Bounds on the spread of a π₁ hole in 1,4-difluorobenzene

1,4-Difluorobenzene, C₆H₄F₂, has the SMILES Fc1ccc(F)cc1, whose order numbers its heavy atoms. It is held planar, with these (y, z) in Å and their images under y → −y and z → −z: F1 (0, −2.72), C2 (0, −1.37), C3 (1.22, −0.70). Hydrogens lie on the outer bisectors, with C–H = 1.09 Å. Ĥ is the Coulomb Hamiltonian of 10 π electrons (48 more are frozen) in 8 orbitals: π₁² π₂² π₃² π₄² π₅² of Hartree–Fock (RHF) in cc-pVDZ, and the 3 virtual π combinations closest to the STO-3G space. Its rounded integrals define a finite-basis problem, not the continuum one. Energies are in eV, with totals counted from E(RHF) = −428.431 Eh. The Fock levels are π₁ −18.94 (41% each on F1 and F6), π₂ −18.81 (44% each on F1 and F6), π₃ −13.98, π₄ −9.96, π₅ −9.31 (27% each on C2 and C5), π₆ 5.61, π₇ 5.93 (32% each on C2 and C5) and π₈ 11.91 (17% each on C2 and C5). Percentages are uncertified weights of orbitals on atoms and, below, of vectors in excitations i → a of the RHF determinant (only the largest are listed).

ψ is the lowest of 320 ¹Ag states (in D₂h). An electron is suddenly removed from π₁. Bound the probability F(t) that the ion is left less than t above ψ, from k Lanczos steps on the normalized hole state. Their diagonal and off-diagonal elements a_k and b_k are fixed by its first 2k energy moments (ψ comes from an untimed, verified diagonalization). Bounds are rounded outwards. Widths are taken from the printed bounds; other table entries, intermediate steps and diagnostics use unrounded values.

The π₁ spin orbital has occupation 0.9984, and its hole spreads over 602 ²B₃u states with mean a₁ = 18.936, against Koopmans' 18.94. The variance, b₁² = 3.722², is 38% π₂ π₅ → π₇, 12% π₁ π₃ → π₇ and 9.0% π₁ π₅ → π₈. By Cantelli, F(15) ≤ 3.722²/(3.722² + 3.936²) ≈ 0.473 and F(27) ≥ 8.064²/(3.722² + 8.064²) ≈ 0.824.

With a₂ = 38.488 and b₂ = 11.568, the orthonormal polynomials at t = 21 are p₁ = 2.064/3.722 = 0.5545 and p₂ = (−17.488×0.5545 − 3.722)/11.568 = −1.1600. So a line at 21 can hold at most 1/(1 + 0.5545² + 1.1600²) ≈ 0.377. It does so when the Lanczos matrix is extended to 3×3 with the diagonal element 21 − 11.568×0.5545/(−1.1600) ≈ 26.5, which gives the rounded weights 0.6093 at 17, 0.3768 at 21 and 0.0138 at 45.9. By the Chebyshev–Markov–Stieltjes inequalities, its weight below t, without and with that line, encloses the true one: F(21) is in [0.609, 0.987]. No gap is needed.

The chain goes on with (a, b) = (41.5, 9.1), (40.7, 19.2), …, and 32 steps take 5 ms. The table bounds F(t), and its last row the most that any cell of a fine partition of the energy axis can hold:
t | k = 1 | k = 2 | k = 4 | k = 8 | k = 16 | k = 32
15 | [0, 0.473] | [0, 0.184] | [0, 0.025] | [0, 0.008] | [0, 0.002] | [0, 0.001]
17 | [0, 0.788] | [0, 0.594] | [0, 0.259] | [0, 0.208] | [0, 0.074] | [0.002, 0.012]
18 | [0, 0.941] | [0, 0.928] | [0, 0.925] | [0.025, 0.894] | [0.211, 0.780] | [0.553, 0.673]
19 | [0, 1] | [0.092, 0.983] | [0.536, 0.943] | [0.586, 0.938] | [0.619, 0.934] | [0.654, 0.864]
20 | [0.075, 1] | [0.392, 0.985] | [0.760, 0.948] | [0.799, 0.942] | [0.864, 0.937] | [0.930, 0.934]
21 | [0.235, 1] | [0.609, 0.987] | [0.831, 0.953] | [0.866, 0.945] | [0.913, 0.938] | [0.932, 0.934]
23 | [0.543, 1] | [0.802, 0.989] | [0.879, 0.965] | [0.908, 0.951] | [0.929, 0.941] | [0.933, 0.936]
27 | [0.824, 1] | [0.907, 0.993] | [0.913, 0.989] | [0.929, 0.975] | [0.935, 0.964] | [0.938, 0.952]
any one line | ≤ 1 | ≤ 0.98 | ≤ 0.93 | ≤ 0.88 | ≤ 0.70 | ≤ 0.64

Diagonalization (uncertified) finds the main lines 0.097 at 17.39 (37% π₄ π₅ → π₆), 0.56 at 17.71 (52% π₁ hole), 0.27 at 19.10 (26% π₄ π₅ → π₆) and 0.025 at 28.84 (29% π₂ π₄ → π₆). The widest interval left, at t = 19, is 0.10 eV from the line at 19.10. By k = 32, at least 36% of the π₁ hole is provably outside its strongest line.

For each hole, the same bounds on F at a window's two ends bound the weight in it:
hole | occupation | a₁ | b₁ | k | heaviest Ritz line | window | weight in it
π₁ | 0.998 | 18.94 | 3.72 | 32 | 0.529 at 17.73 | 16 to 20 | [0.927, 0.932]
π₂ | 0.999 | 18.79 | 3.76 | 32 | 0.923 at 17.89 | 16 to 20 | [0.926, 0.930]
π₃ | 0.984 | 14.29 | 3.06 | 32 | 0.768 at 12.82 | 11 to 15 | [0.767, 0.768]
π₄ | 0.961 | 10.70 | 2.97 | 32 | 0.943 at 10.00 | 8 to 12 | [0.942, 0.943]
π₅ | 0.961 | 10.03 | 3.09 | 32 | 0.955 at 9.40 | 7 to 11 | [0.954, 0.955]